Casimir bounds for Fe₁₅ as an elongated triangular cupola

All 15 sites are Fe³⁺ (s = 5/2). H = Σ J Sᵢ·Sⱼ over 27 bonds (model values, cm⁻¹):
J = 40 on 1–6, 1–7, 1–13, 2–3, 2–8, 2–13, 3–9, 3–14, 4–5, 4–10, 4–14, 5–11, 5–15, 6–12, 6–15, 7–8, 9–10, 11–12, 13–14, 13–15, 14–15
J = 10 on 1–2, 3–4, 5–6, 7–12, 8–9, 10–11
Bound E₀, the lowest of its 4.7×10¹¹ energies, by splitting H into solvable pieces.

Bounds, including those in the coupled state's steps, are rounded outwards (lower ones down, upper ones up). Gaps, the slack and its shares come from the printed numbers.

If H is a sum of pieces, E₀ is at least the sum of their lowest eigenvalues. S(A) sums the spins on the sites A, so S(A)² = Σ s(s+1) + 2Σ Sᵢ·Sⱼ. Two such spins of sizes a and b, coupled to c (written a ⊗ b → c), have S(A)·S(B) = [c(c+1) − a(a+1) − b(b+1)]/2. Images are under the 6 symmetries generated by (1 2)(3 6)(4 5)(7 8)(9 12)(10 11)(14 15) and (1 3 5)(2 4 6)(7 9 11)(8 10 12)(13 14 15).

Minimizing each bond, E₀ ≥ −6×10×(5/2)×(5/2 + 1) − 21×40×(5/2)×(5/2 + 1) = −7875. That would need S₁·S(2,6,7,13) = −4×8.75 = −35, below its minimum −27.5.

A star is a site with some of its neighbours. A linear program shares the couplings among stars:
  5 S₁·S(2,6,7,13) ≥ −5×(5/2)×(10 + 1) = −137.5 [6 images]
  20 S₁₃·S(1,2,14,15) ≥ −20×(5/2)×(10 + 1) = −550; likewise S₁₄·S(3,4,13,15) and S₁₅·S(5,6,13,14)
  15 S₁·S(6,7,13) ≥ −15×(5/2)×(15/2 + 1) = −318.75 [6 images]
  5 S₇·S(1,8,12) ≥ −5×(5/2)×(15/2 + 1) = −106.25 [6 images]
  15 S₇·S(1,8) ≥ −15×(5/2)×(5 + 1) = −225; likewise S₈·S(2,7), S₉·S(3,10), S₁₀·S(4,9), S₁₁·S(5,12) and S₁₂·S(6,11)
Pairs in several pieces get their full J: 2×5 = 10 on 1–2, 7–12; 2×15 + 2×5 = 40 on 1–6, 1–7, 7–8; 20 + 15 + 5 = 40 on 1–13; 2×20 = 40 on 13–14 (and pairs equivalent by symmetry). So E₀ ≥ −6×137.5 − 3×550 − 6×318.75 − 6×106.25 − 6×225 = −6375. No weights do better: ⟨Sᵢ·Sⱼ⟩ = −6.25 on 1–2, 1–7, 1–13, 7–12; −8.75 on 1–6, 7–8; −7.5 on 13–14 (and images) obeys all such inequalities at this energy. But it makes S(13,14,15)² = 26.25 + 2×(−3×7.5) = −18.75, below its minimum 0.75.

Adding triangles:
  20 S₁·S(6,7,13) ≥ −20×(5/2)×(15/2 + 1) = −425 [6 images]
  5 S₇·S(1,8,12) ≥ −5×(5/2)×(15/2 + 1) = −106.25 [6 images]
  5 S(1,2,13)² ≥ 5×(1/2)×(3/2) = 3.75; likewise S(3,4,14)² and S(5,6,15)²
  15 S₇·S(1,8) ≥ −15×(5/2)×(5 + 1) = −225; likewise S₈·S(2,7), S₉·S(3,10), S₁₀·S(4,9), S₁₁·S(5,12) and S₁₂·S(6,11)
  10 S₁₃·S(1,2) ≥ −10×(5/2)×(5 + 1) = −150; likewise S₁₄·S(3,4) and S₁₅·S(5,6)
  20 S(13,14,15)² ≥ 20×(1/2)×(3/2) = 15
Pairs in several pieces get their full J: 2×20 = 40 on 1–6; 20 + 15 + 5 = 40 on 1–7; 20 + 2×10 = 40 on 1–13; 2×15 + 2×5 = 40 on 7–8; 2×5 = 10 on 7–12 (and pairs equivalent by symmetry). Subtract the squares' s(s+1) terms, 105×8.75 = 918.75. So E₀ ≥ −6×425 − 6×106.25 + 3×3.75 − 6×225 − 3×150 + 15 − 918.75 = −5880. Bicliques such as S(1,8)·S(2,7) gain nothing.

S(A)², S(B)² and S(A)·S(B) commute, so mixed pieces are solvable too, bonded or not:
  5 S₇·S(1,8,12) ≥ −5×(5/2)×(15/2 + 1) = −106.25 [6 images]
  −7.5 S₁·S(2,8) + 4.6875 S(2,8)² is least at 5/2 ⊗ 2 → 9/2: −7.5×5 + 4.6875×6 = −9.375 [6 images]
  10.625 S₁·S(6,7) ≥ −10.625×(5/2)×(5 + 1) = −159.375; likewise S₂·S(3,8), S₃·S(2,9), S₄·S(5,10), S₅·S(4,11) and S₆·S(1,12)
  15 S₇·S(1,8) + 3.75 S(1,8)² is least at 5/2 ⊗ 5 → 5/2: 15×(−15) + 3.75×30 = −112.5 [6 images]
  40 S₁₃·S(1,2) + 12.5 S(1,2)² is least at 5/2 ⊗ 4 → 3/2: 40×(−12.5) + 12.5×20 = −250 [3 images]
  20 S(13,14,15)² ≥ 20×(1/2)×(3/2) = 15
  18.75 S₁·S₆ ≥ −18.75×(5/2)×(5/2 + 1) = −164.0625; likewise S₂·S₃ and S₄·S₅
Pairs in several pieces get their full J: 25 − 2×7.5 = 10 on 1–2; 18.75 + 2×10.625 = 40 on 1–6; 15 + 10.625 + 9.375 + 5 = 40 on 1–7; 7.5 − 7.5 = 0 on 1–8; 2×15 + 2×5 = 40 on 7–8; 2×5 = 10 on 7–12 (and pairs equivalent by symmetry). Subtract the squares' s(s+1) terms, 236.25×8.75 = 2067.1875. So E₀ ≥ −6×106.25 − 6×9.375 − 6×159.375 − 6×112.5 − 3×250 + 15 − 3×164.0625 − 2067.1875 = −5619.375.

Any state's mean energy bounds E₀ from above. A collinear state with 2, 4, 6, 7, 9, 11, 13 down frustrates 2–13, 3–14, 5–15, 14–15 and gives −17×250 − 6×62.5 + 4×250 = −3625. In a coupled state Sᵢ acts as gᵢS(A) (projection theorem), with g = 1 at first. Joining A to B adds the energy K times the product S(A)·S(B), where K = Σ J gᵢgⱼ over the bonds between them:
  Align S(1,12) to 5: g = 1/2.
  Align S(3,13) to 5: g = 1/2.
  Align S(4,9,15) to 15/2: g = 1/3.
  Align S(5,8) to 5: g = 1/2.
  Align S(7,11) to 5: g = 1/2.
  S(4,9,15) with S₁₀, 15/2 ⊗ 5/2 → 5: product (30 − 63.75 − 8.75)/2 = −21.25, K = 2×40×(1/3) = 80/3, energy −1700/3; g scales by (63.75 − 21.25)/30 = 17/12 and −5/12.
  S(1,12) with S₆, 5 ⊗ 5/2 → 5/2: product (8.75 − 30 − 8.75)/2 = −15, K = 2×40×(1/2) = 40, energy −600; g scales by (30 − 15)/8.75 = 12/7 and −5/7.
  S₂ with S(4,9,10,15), 5/2 ⊗ 5 → 15/2: product (63.75 − 8.75 − 30)/2 = 12.5, K = 0, energy 0; g scales by (8.75 + 12.5)/63.75 = 1/3 and 2/3.
  S(3,13) with S₁₄, 5 ⊗ 5/2 → 9/2: product (24.75 − 30 − 8.75)/2 = −7, K = 2×40×(1/2) = 40, energy −280; g scales by (30 − 7)/24.75 = 92/99 and 7/99.
  S(2,4,9,10,15) with S(3,13,14), 15/2 ⊗ 9/2 → 3: product (12 − 63.75 − 24.75)/2 = −38.25, K = 2×40×(1/3)×(46/99) + 10×(17/54)×(46/99) + 2×40×(7/99)×(17/54) + 2×40×(17/54)×(46/99) > 27.3363, energy < −1045.61; g scales by (63.75 − 38.25)/12 = 17/8 and −9/8.
  S(1,6,12) with S(7,11), 5/2 ⊗ 5 → 5/2: product (8.75 − 8.75 − 30)/2 = −15, K = 2×40×(1/2)×(6/7) + 10×(1/2)×(6/7) = 270/7, energy −4050/7; g scales by (8.75 − 15)/8.75 = −5/7 and 12/7.
  S(1,6,7,11,12) with S(2,3,4,9,10,13,14,15), 5/2 ⊗ 3 → 11/2: product (35.75 − 8.75 − 12)/2 = 7.5, K = 10×(−30/49)×(17/24) + 40×(−30/49)×(−23/44) + 40×(25/49)×(289/432) + 10×(−85/144)×(6/7) < 17.058, energy < 127.94; g scales by (8.75 + 7.5)/35.75 = 5/11 and 6/11.
  S(1,2,3,4,6,7,9…15) with S(5,8), 11/2 ⊗ 5 → 1/2: product (0.75 − 35.75 − 30)/2 = −32.5, K = 40×(17/44)×(1/2) + 2×40×(289/792)×(1/2) + 10×(125/539)×(1/2) + 2×40×(30/77)×(1/2) + 10×(289/792)×(1/2) > 40.8916, energy < −1328.97.
So E₀ ≤ −1700/3 − 600 − 280 − 1045.61 − 4050/7 + 127.94 − 1328.97 < −4271.8, with S = 1/2.

method | certified E₀ | relative gap to −4877.4
27 bonds | ≥ −7875.0 | 61%
+ 123 stars | ≥ −6375.0 | 31%
+ 4 triangles | ≥ −5880.0 | 21%
+ 9 bicliques | ≥ −5880.0 | 21%
31 pieces as above | ≥ −5619.4 | 15%
best mixed pieces found on pairs, ≤ 6 connected sites, stars or bicliques (0.5 s) | ≥ −5411.4 | 11%
SDP, ⟨O†O⟩ ≥ 0 for O linear in the spins (21 moments, <0.1 s) | ≥ −6024.4 | 24%
SDP, O quadratic (987 moments, 2 s) | ≥ −4996.7 | 2.4%
collinear | ≤ −3625.0 | 26%
coupled | ≤ −4271.8 | 12%
matrix-product state (80 multiplets kept, S = 1/2, 8 s) | ≤ −4877.4 | 0

Uncertified ⟨Sᵢ·Sⱼ⟩, averaged over images, in the matrix-product state (coupled state in brackets): −0.66 (−4.21) on 1–2, −6.84 (−6.45) on 1–6, −6.40 (−6.54) on 1–7, −4.71 (−1.87) on 1–13, −6.45 (−6.61) on 7–8, −5.59 (−5.38) on 7–12, −3.57 (−3.32) on 13–14. The last split's slack, −4877.4 + 5619.375 = 741.975, divides among its pieces by how far their means in that state (from unrounded correlations) exceed their minima:
piece | mean | minimum | share with images
40 S₁₃·S(1,2) + 12.5 S(1,2)² | −174 | −250 | 31%
10.625 S₁·S(6,7) | −140.7 | −159.375 | 15%
18.75 S₁·S₆ | −128 | −164.0625 | 15%
5 S₇·S(1,8,12) | −92 | −106.25 | 12%
20 S(13,14,15)² | 96 | 15 | 11%
−7.5 S₁·S(2,8) + 4.6875 S(2,8)² | 2 | −9.375 | 9%
15 S₇·S(1,8) + 3.75 S(1,8)² | −102.3 | −112.5 | 8%
Rounding makes the shares total 101%.